Bounds on Be₄¹⁴⁺ (line with spacings R, 2R/3 and R, R = 0.8 bohr) carried over from other molecules

Two electrons move in the continuum around fixed nuclei: Be(1), Be(2), Be(3) and Be(4) lie on a line in that order, with spacings R, 2R/3 and R, where R = 0.8. In atomic units Ĥ = h₁ + h₂ + 1/r₁₂, with h = −∇²/2 − 4/r_Be(1) − 4/r_Be(2) − 4/r_Be(3) − 4/r_Be(4). Energies omit the nuclear repulsion, 16/0.5333 + 2·16/0.8 + 2·16/1.3333 + 16/2.1333 ≈ 101.50. The point group is D∞h, of whose rotations about the z axis only multiples of 45° are used to sort the states. How well do certified results for other charges and sizes bound the energy E of its lowest singlet and triplet, with no new integral?

Bounds are rounded outwards (lower ones down, upper ones up), with L/κ and its weighted sum rounded down and the cost of missing charge up. Percentages come from the printed numbers.

Let another molecule have the certified lower bound L, and fit on some of these centres when enlarged κ times. Scaling gives κT − ΣZ/r + 1/r₁₂ ≥ L/κ with its charges Z, where T is the kinetic energy. Averaging over equivalent placings shares those charges out. From a library of solved molecules of comparable charge and size, a linear program picks some, with weights w that use no more repulsion than Ĥ has (Σw ≤ 1), and leave a share t = 1 − Σwκ ≥ 0 of T. If charges totalling z are missing once w is rounded down, they and tT are bounded like a hydrogenic atom, which costs z²/t for singlets and 5z²/(8t) for triplets. Then E is at least Σ wL/κ less that cost. Each row names a molecule, its charges and the centres that it is put on, and κ is the first two centres' distance here over that in the molecule (rounded up if irrational). The linear program is run with molecules of up to two, three and then four centres, and a run is left out if it closes under a tenth of the remaining gap to the direct upper bound below.

singlets of diatomics | L | κ | Z at Be(1) | Z at Be(2) | L/κ | w
N₂¹²⁺ (7, 7) on Be(1), Be(3) | −57.682 | 1.333333/1.5 ≈ 8/9 | 3.5 | 3.5 | −64.893 | 0.375
O₂¹⁴⁺ (8, 8) on Be(1), Be(3) | −76.025 | 1.333333/1.25 ≈ 16/15 | 4 | 4 | −71.274 | 0.25
F₂¹⁶⁺ (9, 9) on Be(1), Be(3) | −94.620 | 1.333333/1.25 ≈ 16/15 | 4.5 | 4.5 | −88.707 | 0.375
weighted sum |  | 1 | 4 | 4 | −75.4185 | 1

No charge is missing, so E ≥ −75.4185.

singlets of up to four centres | L | κ | Z at Be(1) | Z at Be(2) | L/κ | w
Li₃He⁹⁺ (3, 3, 2, 3) on Be(1), Be(2), Be(3), Be(4) | −23.283 | 0.8/1 = 0.8 | 3 | 2.5 | −29.104 | 0.444
Ne₂¹⁸⁺ (10, 10) on Be(2), Be(3) | −154.873 | 0.533333/0.4 ≈ 4/3 | 0 | 10 | −116.155 | 0.022
Ne₂¹⁸⁺ (10, 10) on Be(1), Be(3) | −123.882 | 1.333333/0.8 ≈ 5/3 | 5 | 5 | −74.330 | 0.076
Ne₂¹⁸⁺ (10, 10) on Be(1), Be(3) | −115.216 | 1.333333/1.25 ≈ 16/15 | 5 | 5 | −108.015 | 0.456
weighted sum |  | 0.9976 | 3.992 | 3.99 | −70.3816 | 0.998

With z = 2·0.008 + 2·0.01 and t = 0.0024, E ≥ −70.3816 − 0.5400 = −70.9216. From above, the library's best singlet trial function for this shape, that of Li₂He₂⁸⁺ (2, 3, 3, 2) on Be(1), Be(2), Be(3), Be(4), with κ = 0.8, has T ≤ 9.974, 1/r₁₂ ≤ 1.750 and Σ1/r ≥ 1.578 at Be(1)/Be(4) and 4.936 at Be(2)/Be(3), so E ≤ 9.974/0.8² + (1.750 − 8·1.578 − 8·4.936)/0.8 ≤ −47.368.

triplets of diatomics | L | κ | Z at Be(1) | Z at Be(2) | L/κ | w
N₂¹²⁺ (7, 7) on Be(1), Be(3) | −57.681 | 1.333333/1.5 ≈ 8/9 | 3.5 | 3.5 | −64.892 | 0.375
O₂¹⁴⁺ (8, 8) on Be(1), Be(3) | −76.024 | 1.333333/1.25 ≈ 16/15 | 4 | 4 | −71.273 | 0.25
F₂¹⁶⁺ (9, 9) on Be(1), Be(3) | −94.619 | 1.333333/1.25 ≈ 16/15 | 4.5 | 4.5 | −88.706 | 0.375
weighted sum |  | 1 | 4 | 4 | −75.4175 | 1

No charge is missing, so E ≥ −75.4175.

triplets of up to four centres | L | κ | Z at Be(1) | Z at Be(2) | L/κ | w
Li₃He⁹⁺ (3, 3, 2, 3) on Be(1), Be(2), Be(3), Be(4) | −21.789 | 0.8/1 = 0.8 | 3 | 2.5 | −27.237 | 0.444
Ne₂¹⁸⁺ (10, 10) on Be(2), Be(3) | −146.584 | 0.533333/0.4 ≈ 4/3 | 0 | 10 | −109.938 | 0.022
Ne₂¹⁸⁺ (10, 10) on Be(1), Be(3) | −123.845 | 1.333333/0.8 ≈ 5/3 | 5 | 5 | −74.307 | 0.076
Ne₂¹⁸⁺ (10, 10) on Be(1), Be(3) | −115.216 | 1.333333/1.25 ≈ 16/15 | 5 | 5 | −108.015 | 0.456
weighted sum |  | 0.9976 | 3.992 | 3.99 | −69.4141 | 0.998

With z = 2·0.008 + 2·0.01 and t = 0.0024, E ≥ −69.4141 − 0.3375 = −69.7516. From above, the library's best triplet trial function for this shape, that of Li₂He₂⁸⁺ (2, 3, 3, 2) on Be(1), Be(2), Be(3), Be(4), with κ = 0.8, has T ≤ 11.081, 1/r₁₂ ≤ 1.069 and Σ1/r ≥ 1.768 at Be(1)/Be(4) and 4.428 at Be(2)/Be(3), so E ≤ 11.081/0.8² + (1.069 − 8·1.768 − 8·4.428)/0.8 ≤ −43.309.

Solving this system directly shows the losses. In brackets is each bound's distance from the direct upper bound, relative to the ionization energy (the ion's ground energy, from a separate trial function, less this level's upper bound: −24.935 + 47.496 = 22.561 for ¹Σg⁺, −24.935 + 43.686 = 18.751 for ³Σu⁺):

spin | direct enclosure | direct, without electron repulsion | carried lower bounds | carried upper bound
singlet | [−47.4962927, −47.4962461] | −49.874 (11%) | −75.4185 (124%), −70.9216 (104%) | −47.368 (0.57%)
triplet | [−43.686451, −43.686261] | −44.973 (6.9%) | −75.4175 (169%), −69.7516 (139%) | −43.309 (2.0%)